Eleven impenetrable particles of unequal masses

Point particles of masses 1, 2, 1, 2, 3, 3, 3, 2, 2, 1 and 2 keep that order in a hard box of length 1. H = −Σ(1/mᵢ)∂ᵢ², and ψ vanishes at every contact, so this is a billiard in an 11-simplex. Bound its ground energy E, in units of π².

Bounds are rounded outwards (lower ones down, upper ones up). Percentages come from the printed bounds.

Equal masses m are free fermions with E = 506/m, and adding mass lowers E, so 506/3 ≤ E ≤ 506.

Let s₀, …, s₁₁ be the gaps. Their product φ is positive, and its local energy Hφ/φ, whose minimum is a lower bound (Barta), is 2/(s₀s₁) + 1/(s₁s₂) + 2/(s₂s₃) + 1/(s₃s₄) + 2/(3s₄s₅) + 2/(3s₅s₆) + 2/(3s₆s₇) + 1/(s₇s₈) + 1/(s₈s₉) + 2/(s₉s₁₀) + 1/(s₁₀s₁₁). Apply AM–GM with the weights (8, 3, 7, 4, 4, 4, 4, 5, 4, 6, 6)/55. The resulting monomial is least at s = (8, 11, 10, 11, 8, 8, 8, 9, 9, 10, 12, 6)/110, so π²E ≥ 8×55³/(6¹⁵·7⁷·8⁴⁸·9¹⁸·10²⁵·11²²·12³⁰)^(1/55), or E ≥ 177.7.

Dropping the kinetic energy of every (k + 1)-th particle turns it into a wall that may stand anywhere. A block between walls costs e/length², and by Hölder the blocks together cost at least (Σ∛e)³. Unequal blocks are triangles and tetrahedra, certified by finite elements. Their e and all cube roots are rounded down.

k | frozen particles | blocks' masses and e | cost
1 | 1, 3, 5, 7, 9, 11 | (2) 1/2; (2) 1/2; (3) 1/3; (2) 1/2; (1) 1 | (0.793 + 0.793 + 0.693 + 0.793 + 1)³ ≥ 67.51
1 | 2, 4, 6, 8, 10 | (1) 1; (1) 1; (3) 1/3; (3) 1/3; (2) 1/2; (2) 1/2 | (1 + 1 + 0.693 + 0.693 + 0.793 + 0.793)³ ≥ 122.9
2 | 1, 4, 7, 10 | (2, 1) 3.643; (3, 3) 5/3; (2, 2) 5/2; (2) 1/2 | (1.538 + 1.185 + 1.357 + 0.793)³ ≥ 115.7
2 | 2, 5, 8, 11 | (1) 1; (1, 2) 3.643; (3, 3) 5/3; (2, 1) 3.643 | (1 + 1.538 + 1.185 + 1.538)³ ≥ 145.6
2 | 3, 6, 9 | (1, 2) 3.643; (2, 3) 2.062; (3, 2) 2.062; (1, 2) 3.643 | (1.538 + 1.272 + 1.272 + 1.538)³ ≥ 177.5
3 | 1, 5, 9 | (2, 1, 2) 8.892; (3, 3, 2) 5.427; (1, 2) 3.643 | (2.071 + 1.757 + 1.538)³ ≥ 154.5
3 | 2, 6, 10 | (1) 1; (1, 2, 3) 8.116; (3, 2, 2) 6.125; (2) 1/2 | (1 + 2.009 + 1.829 + 0.793)³ ≥ 178.5
3 | 3, 7, 11 | (1, 2) 3.643; (2, 3, 3) 5.427; (2, 2, 1) 9.163 | (1.538 + 1.757 + 2.092)³ ≥ 156.3
3 | 4, 8 | (1, 2, 1) 11.72; (3, 3, 3) 14/3; (2, 1, 2) 8.892 | (2.271 + 1.671 + 2.071)³ ≥ 217.4

Each particle moves in k of its k + 1 rows, so E ≥ 67.51 + 122.9 ≥ 190.4, E ≥ (115.7 + 145.6 + 177.5)/2 ≥ 219.4 and E ≥ (154.5 + 178.5 + 156.3 + 217.4)/3 ≥ 235.5. From above, try Πsᵃ, with a power a for each gap.

gap | adjacent Σ1/m | a | Σ(1/m)/(2a − 1) | mean s
s₀ | 1 | 3/2 | 1/2 | 4/49 = 0.082
s₁ | 1 + 1/2 = 3/2 | 7/4 | 3/5 | 4.5/49 = 0.092
s₂ | 1/2 + 1 = 3/2 | 7/4 | 3/5 | 4.5/49 = 0.092
s₃ | 1 + 1/2 = 3/2 | 7/4 | 3/5 | 4.5/49 = 0.092
s₄ | 1/2 + 1/3 = 5/6 | 3/2 | 5/12 | 4/49 = 0.082
s₅ | 1/3 + 1/3 = 2/3 | 5/4 | 4/9 | 3.5/49 = 0.071
s₆ | 1/3 + 1/3 = 2/3 | 5/4 | 4/9 | 3.5/49 = 0.071
s₇ | 1/3 + 1/2 = 5/6 | 3/2 | 5/12 | 4/49 = 0.082
s₈ | 1/2 + 1/2 = 1 | 3/2 | 1/2 | 4/49 = 0.082
s₉ | 1/2 + 1 = 3/2 | 7/4 | 3/5 | 4.5/49 = 0.092
s₁₀ | 1 + 1/2 = 3/2 | 7/4 | 3/5 | 4.5/49 = 0.092
s₁₁ | 1/2 | 5/4 | 1/3 | 3.5/49 = 0.071

With Σ(2a + 1) = 49 and the fourth column's sum, Dirichlet's integral gives π²E ≤ 48×47×(109/18)/4. A polynomial factor improves on it:

degree | terms | E ≤ | excess over 235.5 | time
0 | 1 | 346.1 | 47% | 9 ms
1 | 12 | 344.4 | 46% | 10 ms
2 | 78 | 318.7 | 35% | 20 ms
3 | 364 | 312.5 | 33% | 0.3 s

So 235.5 ≤ E ≤ 312.5, where the lower bound is that of k = 3. The last trial state has the mean gaps (0.081, 0.094, 0.095, 0.095, 0.078, 0.072, 0.072, 0.078, 0.082, 0.094, 0.094, 0.065).